Moment hierarchy for the transverse-field Ising ferromagnet on the boracite net, h = 1.5

Spins 1/2 with Pauli matrices X, Y, Z sit on the infinite boracite net (four- and three-coordinated sites). Its 3D cell has seven sites (A1 to A3, B1 to B4), and B4(1,0,0) is B4 shifted by (1,0,0) cells. Each cell's twelve bonds are equivalent, with J = −1: A1–B1, A1–B2, A1–B3, A1–B4(1,0,0), A2–B1, A2–B2(−1,−1,0), A2–B3(0,−1,0), A2–B4, A3–B1(0,0,1), A3–B2(−1,0,1), A3–B3, A3–B4.
H = Σ J ZᵢZⱼ − h Σ Xᵢ counts each bond once, with h = 1.5. Bound the ground-state energy per site, e.

Bounds and proved ranges are rounded outwards (lower ends down, upper ends up). Gaps and percentages come from the printed numbers.

Let z be the mean of ⟨ZZ⟩ over the bonds and x(A), x(B) those of ⟨X⟩ over each letter's sites. Then e = −(12/7)z − (9/14)x(A) − (6/7)x(B). Squares give a first bound. Products are symmetrized, so that anticommuting strings cancel, and a string outside H is bounded by ±1.
Call A1 site 0 and B1, B2, B3, B4(1,0,0) sites 1 to 4, with T₁ = Z₀Z₁+Z₀Z₂+Z₀Z₃+Z₀Z₄ and T₂ = X₀. For V = −1.52 + 0.29 T₁ + T₂,
  0 ≤ V² = 2.3104 − 0.8816 T₁ − 3.04 T₂ + 0.0841 T₁² + 0.58 T₁T₂ + T₂².
On average T₁ = 4z, T₂ = x(A), T₁² ≤ 16, T₁T₂ = 0 and T₂² = 1, so −3.5264 z − 3.04 x(A) ≥ −4.656.
Call B1 site 0 and A1, A2, A3(0,0,−1) sites 1 to 3, with T₁ = Z₀Z₁+Z₀Z₂+Z₀Z₃ and T₂ = X₀. For V = −1.52 + 0.38 T₁ + T₂,
  0 ≤ V² = 2.3104 − 1.1552 T₁ − 3.04 T₂ + 0.1444 T₁² + 0.76 T₁T₂ + T₂².
On average T₁ = 3z, T₂ = x(B), T₁² ≤ 9, T₁T₂ = 0 and T₂² = 1, so −3.4656 z − 3.04 x(B) ≥ −4.61.
Multiplying by 0.209 and 0.282 and adding gives e ≥ −2.27313 + R, with the remainder R = 0.00004 z − 0.0075 x(A) + 0.00014 x(B) (rounded away from zero). Since z ≥ −1, x(A) ≤ 1 and x(B) ≥ −1, R ≥ −0.00768. So e ≥ −2.2809.

Any state bounds e from above. These repeat a unit along the given cell vectors, perhaps with commuting or disjoint gates on top, so that interval arithmetic can evaluate them on the infinite lattice.
optimized unit | repeated by | e ≤
seven unentangled spins | (1,0,0) (0,1,0) (0,0,1) | −2.0469
seven spins with 12 commuting gates exp(−iθSᶻSᶻ), one a bond, in local axes | (1,0,0) (0,1,0) (0,0,1) | −2.0530
two 14-site clusters | (1,1,−2) (1,0,1) (0,1,1) | −2.0510
two 14-site clusters joined by four 4-site and four 3-site gates | (1,0,0) (0,2,0) (0,0,2) | −2.0534

The matrix ⟨P†Q⟩ over any list of operators is positive semidefinite in every state. A ground state averaged over symmetries keeps its energy, so entries can be equated under translations and 24 point operations, and many vanish or coincide by spin symmetries and time reversal. Optimizing over the remaining entries, or moments, is a semidefinite program, whose dual certificate is verified in interval arithmetic. Lists are centred on A1 and B1, with 1 included, and reach is the sum of an operator's sites' distances from the centre, in bonds. For example, with A1, B1, B2, B3 as sites 0 to 3, the matrix's real part includes
P \ Q | Z₀ | Z₁ | Z₂ | Z₃ | iY₀
Z₀ | 1 | z | z | z | x(A)
Z₁ | z | 1 | ⟨Z₁Z₂⟩ | ⟨Z₁Z₃⟩ | 0
Z₂ | z | ⟨Z₁Z₂⟩ | 1 | ⟨Z₁Z₂⟩ | 0
Z₃ | z | ⟨Z₁Z₃⟩ | ⟨Z₁Z₂⟩ | 1 | 0
iY₀ | x(A) | 0 | 0 | 0 | 1

rung | operators added (how many at each centre) | moments | e ≥ | relative gap to −2.0534 | uncertified z, x(A), x(B) | seconds
1 | X, Y, Z to reach 1 (15+12); H's own bond strings to reach 1 (4+3) | 17 | −2.1323 | 3.8% | 0.77, 0.51, 0.57 | <0.1
2 | X, Y, Z to reach 2 (39+39); H's own bond strings to reach 3 (12+12) | 85 | −2.0895 | 1.8% | 0.78, 0.47, 0.52 | <0.1
3 | other Pauli strings on bonds to reach 3 (96+96) | 435 | −2.0601 | 0.33% | 0.78, 0.43, 0.51 | 0.2
4 | products of spins two steps apart to reach 2 (126+108) | 1069 | −2.0575 | 0.20% | 0.79, 0.43, 0.50 | 0.9
5 | three-spin products to reach 2 (162+81) | 1371 | −2.0564 | 0.15% | 0.79, 0.43, 0.50 | 3
6 | X, Y, Z to reach 3 (99+84); H's own bond strings to reach 5 (36+30); three-spin products to reach 3 (378+324) | 3642 | −2.0549 | 0.073% | 0.79, 0.42, 0.50 | 19
Three-spin products live on connected triples.

Starting from rung 5's −2.0564, each group of operators is either dropped or extended by one shell, and the extensions' gains were used to choose rung 6:
operators | e ≥ if dropped | next reach (how many) | moments | e ≥ if extended
X, Y, Z | −2.0569 | 3 (99+84) | 2041 | −2.0556
H's own bond strings | −2.0564 | 5 (36+30) | 1802 | −2.0564
other Pauli strings on bonds | −2.0579 | not run | – | –
products of spins two steps apart | −2.0572 | not run | – | –
three-spin products | −2.0575 | 3 (378+324) | 1860 | −2.0559
Dropping other Pauli strings on bonds costs most, 0.0015 or 50% of that rung's gap. Of the extensions that were run, that of X, Y, Z gains most, 0.0008 or 27% of that rung's gap.

Rung 6 raises the −2.2809 worked out above to −2.0549, with a separate certificate that isn't printed. So −2.0549 ≤ e ≤ −2.0534. Quantum Monte Carlo on 1512 sites at temperature 1/10 gives an uncertified −2.0542 ± 0.0004. Minimizing and maximizing a mean under rung 5 and e ≤ −2.0534 bounds it too.
symmetry-averaged mean | rung 6, uncertified | best trial state | proved range
z | 0.793 | 0.796 | 0.746 to 0.828
x(A) | 0.419 | 0.413 | 0.365 to 0.484
x(B) | 0.498 | 0.494 | 0.448 to 0.555
ZZ on A1–A2 (2 steps) | 0.819 | not run | 0.757 to 0.864
ZZ on A1–B4 (3 steps) | 0.782 | not run | 0.728 to 0.822
ZZ on A1–B1(0,1,0) (3 steps) | 0.782 | not run | 0.726 to 0.823
ZZ on A1–A1(1,0,0) (4 steps) | 0.820 | not run | not run
ZZ on A1–A1(0,1,0) (4 steps) | 0.819 | not run | not run

At other values of h, rung 5 and a state with commuting gates, its repeating unit and angles chosen afresh for each row, give these bounds, beside the rung's uncertified means:
h | e ≥ | e ≤ | relative gap | z | x(A) | x(B) | ZZ on A1–A2
0 | −1.7143 | −1.7142 | 0.0058% | 1.00 | 0.00 | 0.00 | 1.00
0.5 | −1.7516 | −1.7515 | 0.0057% | 0.98 | 0.13 | 0.17 | 0.98
1 | −1.8643 | −1.8638 | 0.027% | 0.91 | 0.26 | 0.33 | 0.93
2 | −2.3377 | −2.3231 | 0.63% | 0.59 | 0.63 | 0.69 | 0.59
2.5 | −2.7160 | −2.6815 | 1.3% | 0.36 | 0.82 | 0.85 | 0.29
3.5 | −3.6315 | −3.6186 | 0.36% | 0.17 | 0.95 | 0.96 | 0.08